Exactly solvable pieces for the SU(3) Heisenberg model on a 1/3-depleted face-centred cubic lattice, J = (1, 1/3, 3/4, 1/3)

SU(3) spins, each with three colours, sit on an infinite face-centred cubic lattice with 1/3 of its sites removed. Its 3D cell has four sites (A1, A2, B1, B2), and B2(0,1,0) is B2 shifted by (0,1,0) cells. Each cell's 14 bonds form four symmetry classes:
class 1, J₁ = 1: A1–B2, A1–B2(0,1,0), A2–B1, A2–B1(0,−1,0) (making chains)
class 2, J₂ = 1/3: A1–A2, A1–A2(1,0,0), A1–A2(0,1,0), A1–A2(1,1,0) (making sheets)
class 3, J₃ = 3/4: A1–B1, A1–B1(1,0,0), A2–B2, A2–B2(−1,0,0) (making chains)
class 4, J₄ = 1/3: B1–B2(0,0,−1), B1–B2(−1,0,−1) (making chains)
H = Σ J Pᵢⱼ counts each bond once, and Pᵢⱼ swaps two sites' colours. Bound the ground-state energy per site, e.

Decimal bounds are rounded outwards (lower ones down, upper ones up). Gaps and percentages come from the printed numbers.

Let pₖ be the mean of ⟨P⟩ over class k. The classes have 1, 1, 1 and 1/2 bonds per site, so e = p₁ + (1/3)p₂ + (3/4)p₃ + (1/6)p₄. An operator inequality on a small piece, averaged over its symmetry copies, constrains p₁, p₂, p₃ and p₄ in any state. Minimizing e under such constraints gives a lower bound. A piece's sites are numbered as listed. The sum C of all swaps within a set equals Σ (column − row) over the boxes of its Young diagram, which has at most three rows, and subsets' diagrams combine by the Littlewood–Richardson rule. Diagrams are given by row lengths, in the order of the C terms.

Single bonds allow −1 ≤ p₁, p₂, p₃, p₄ ≤ 1, so e ≥ −9/4, with the optimum p = (−1, −1, −1, −1).

Stars.
(a) On the four-arm star {A1, B1, B2, B1(1,0,0), B2(0,1,0)}, P₁₂+P₁₃+P₁₄+P₁₅ = C(1…5) − C(2…5) has minimum −2, at [2,2,1] [2,2] (C = −2, 0) and [3,1,1] [3,1] (C = 0, 2), and next −1, at [4,1] [4] (C = 5, 6). Its bonds 1–3, 1–5 (class 1) and 1–2, 1–4 (class 3) give 2p₁ + 2p₃ ≥ −2, which the last optimum's −4 violates.
(b) The four-arm star {B1, A2, A2(0,1,0), B2(0,0,−1), B2(−1,0,−1)} has the levels of (a). Its bonds 1–2, 1–3 (class 1) and 1–4, 1–5 (class 4) give 2p₁ + 2p₄ ≥ −2, which the last optimum's −4 violates.
(c) On the six-arm star {A1, A2, B2, A2(1,0,0), A2(0,1,0), B2(0,1,0), A2(1,1,0)}, P₁₂+P₁₃+P₁₄+P₁₅+P₁₆+P₁₇ = C(1…7) − C(2…7) has minimum −2, at [3,3,1] [3,3] (C = 1, 3), [4,2,1] [4,2] (C = 3, 5) and [5,1,1] [5,1] (C = 7, 9), and next −1. Its bonds 1–3, 1–6 (class 1) and 1–2, 1–4, 1–5, 1–7 (class 2) give 2p₁ + 4p₂ ≥ −2, which the last optimum's −6 violates.
(d) The six-arm star {B1, A1, A2, A1(−1,0,0), A2(0,1,0), B2(0,0,−1), B2(−1,0,−1)} has the levels of (c). Its bonds 1–3, 1–5 (class 1), 1–2, 1–4 (class 3) and 1–6, 1–7 (class 4) give 2p₁ + 2p₃ + 2p₄ ≥ −2, which the last optimum's −6 violates.
By (a), (b), (c) and (d), e = (1/3)(2p₁ + 2p₃) + (1/24)(2p₁ + 2p₄) + (1/12)(2p₁ + 4p₂) + (1/24)(2p₁ + 2p₃ + 2p₄) ≥ −2/3 − 1/12 − 1/6 − 1/12 = −1, now at p = (−1, 0, 0, 0).

Simplices gain nothing, as p = (−1, 0, 0, 0) still satisfies the one inequality kept for these pieces: p₁ + p₂ + p₃ ≥ −3, from equal weights on the triangle {A1, A2, B1}.

Complete multipartite pieces gain nothing, as p = (−1, 0, 0, 0) still satisfies all 7 inequalities kept for these pieces, which aren't listed here.

Pieces with weighted inner bonds.
(e) On the 9-site piece {A1, B2, B2(0,1,0), B1, A2, A2(0,1,0), B1(1,0,0), A2(1,0,0), A2(1,1,0)}, P₁₂+P₁₃+P₁₄+P₁₅+P₁₆+P₁₇+P₁₈+P₁₉+P₄₅+P₄₆+P₇₈+P₇₉ = C(1…9) − C(2…9) + C(7…9) − C(8,9) + C(4…6) − C(5,6) has minimum −4, at [3³] [3,3,2] [1³] [1,1] [1³] [1,1] (C = 0, 0, −3, −1, −3, −1), [4,3,2] [4,3,1] [2,1] [2] [1³] [1,1] (C = 3, 4, 0, 1, −3, −1), [5,2,2] [5,2,1] [2,1] [2] [1³] [1,1] (C = 6, 7, 0, 1, −3, −1) and others, and next −3. Its six class-1, four class-2 and two class-3 bonds give 6p₁ + 4p₂ + 2p₃ ≥ −4, which the last optimum's −6 violates.
The new optimum also rests on a piece of an earlier kind.
(f) On the eight-arm star {A1, A2, B1, B2, A2(1,0,0), A2(0,1,0), B1(1,0,0), B2(0,1,0), A2(1,1,0)}, P₁₂+P₁₃+P₁₄+P₁₅+P₁₆+P₁₇+P₁₈+P₁₉ = C(1…9) − C(2…9) has minimum −2, at [4,4,1] [4,4] (C = 6, 8), [5,3,1] [5,3] (C = 8, 10), [6,2,1] [6,2] (C = 12, 14) and others, and next −1. Its bonds 1–4, 1–8 (class 1), 1–2, 1–5, 1–6, 1–9 (class 2) and 1–3, 1–7 (class 3) give 2p₁ + 4p₂ + 2p₃ ≥ −2, which the last optimum's −2 just meets.
By (a), (d), (f) and (e), e = (5/24)(2p₁ + 2p₃) + (1/12)(2p₁ + 2p₃ + 2p₄) + (1/48)(2p₁ + 4p₂ + 2p₃) + (1/16)(6p₁ + 4p₂ + 2p₃) ≥ −5/12 − 1/6 − 1/24 − 1/4 = −7/8, now at p = (−1/2, 0, −1/2, 0).

Trial states give upper bounds.
A group of n sites, antisymmetrized in n colours, has P = −1 inside. Between groups of n and m sites with s colours in common, ⟨P⟩ = s/(nm).
Colour {A1, B2(0,1,0)} with 1,2, {A2, B1(0,−1,0)} with 1,3, {B1, A2(0,1,0)} with 2,3, {B2, A1(0,−1,0)} with 2,3, {A1(0,0,1), B2(0,1,1)} with 1,3 and {B1(0,0,1), A2(0,1,1)} with 1,2, and repeat by (1,0,0), (0,2,1) and (0,1,−1). Then p₁ = (6 × (−1) + 6 × 1/4)/12 = −3/8, p₂ = 1/4, p₃ = 1/4 and p₄ = 1/4, so e ≤ −1/16 = −0.0625.
Colour {A1, A2, B2} with 1,2,3, {B1, A2(0,1,0), B1(0,1,0)} with 1,2,3, {A1(0,0,1), A2(0,0,1), B1(0,0,1)} with 1,2,3 and {B2(0,0,1), A1(0,−1,1), B2(0,−1,1)} with 1,2,3, and repeat by (2,1,0), (1,−1,0) and (0,1,1). Then p₁ = (6 × (−1) + 6 × 1/3)/12 = −1/3, p₂ = (2 × (−1) + 10 × 1/3)/12 = 1/9, p₃ = (2 × (−1) + 10 × 1/3)/12 = 1/9 and p₄ = 1/3, so e ≤ −17/108 < −0.1574.
Random colours have e = 3/4, and the second state gains 49/54 on that.

Each row keeps the pieces above it, except in the last column. Gaps run from the exact fractions above to the −17/108 of the second state, relative to that gain.
pieces added | inequalities kept for these pieces (the strongest for each left side) | e ≥ | gap | e ≥ from these and single bonds
single bonds | 8 | −2.2500 | 231% | −2.2500
stars | 29 | −1.0000 | 93% | −1.0000
simplices | 1 | −1.0000 | 93% | −2.2500
complete multipartite pieces | 7 | −1.0000 | 93% | −1.1667
pieces with weighted inner bonds | 86 | −0.8750 | 79% | −1.1500
The last column also rests on:
  2p₁ + 2p₃ ≥ −2, from equal weights on the square {A1, A2, B1, B2} (opposite corners first)
  2p₁ + 2p₂ ≥ −2, from equal weights on the square {A1, B1, A2, A2(0,1,0)} (opposite corners first)
  2p₃ + 2p₄ ≥ −2, from equal weights on the square {A1, B2(0,0,−1), B1, B1(1,0,0)} (opposite corners first)
  3p₁ + p₂ + 4p₃ ≥ −4, from weights 2 (3–4, 3–5) and 1 (1–2, 1–3, 1–4, 1–5) on the 5-site piece {A1, B1(1,0,0), A2, B1, B2}
  4p₁ + p₂ + 3p₃ ≥ −4, from weights 2 (3–4, 3–5) and 1 (1–2, 1–3, 1–4, 1–5) on the 5-site piece {A1, B2(0,1,0), A2, B1, B2}
  for complete multipartite pieces, e = (1/12)p₄ + (1/3)(2p₁ + 2p₃) + (1/6)(2p₁ + 2p₂) + (1/24)(2p₃ + 2p₄) ≥ −1/12 − 2/3 − 1/3 − 1/12 = −7/6
  for pieces with weighted inner bonds, e = (1/6)p₄ + (1/24)(3p₁ + p₂ + 4p₃) + (7/40)(4p₁ + p₂ + 3p₃) + (7/240)(6p₁ + 4p₂ + 2p₃) ≥ −1/6 − 1/6 − 7/10 − 7/60 = −23/20
Of the inequalities kept in all rows together, 111 aren't printed above, as no bound in the table needs them.

So −0.8750 ≤ e ≤ −0.1574. The second state leaves slack 14/9 in (a), 20/9 in (d), 2 in (f) and 8/3 in (e). Multiplied by 5/24, 1/12, 1/48 and 1/16, that is 45%, 26%, 6% and 23% of the gap of 155/216. With e ≤ −17/108, single bonds and the lettered inequalities force p₁ ≤ 0.889; p₂ ≥ −0.606.

Varying J₃ alone also uses:
  2p₁ + 4p₂ + 6p₃ ≥ −4, from weights 1 (1–2, 1–3, 1–4, 1–5, 1–6, 1–7, 1–8, 1–9, 4–5, 4–6, 7–8, 7–9) on the 9-site piece {A1, B1, B1(1,0,0), B2, A2, A2(1,0,0), B2(0,1,0), A2(0,1,0), A2(1,1,0)}
The bound is then a broken line:
J₃ | optimal p | e ≥
0 to 1/6 | (−1, 0, 1, 0) | −1 + J₃
1/6 to 2/3 | (−1, 1/2, 0, 0) | −5/6
2/3 to 4/3 | (−1/2, 0, −1/2, 0) | −1/2 − (1/2)J₃
4/3 to 2 | (0, 1/2, −1, 0) | 1/6 − J₃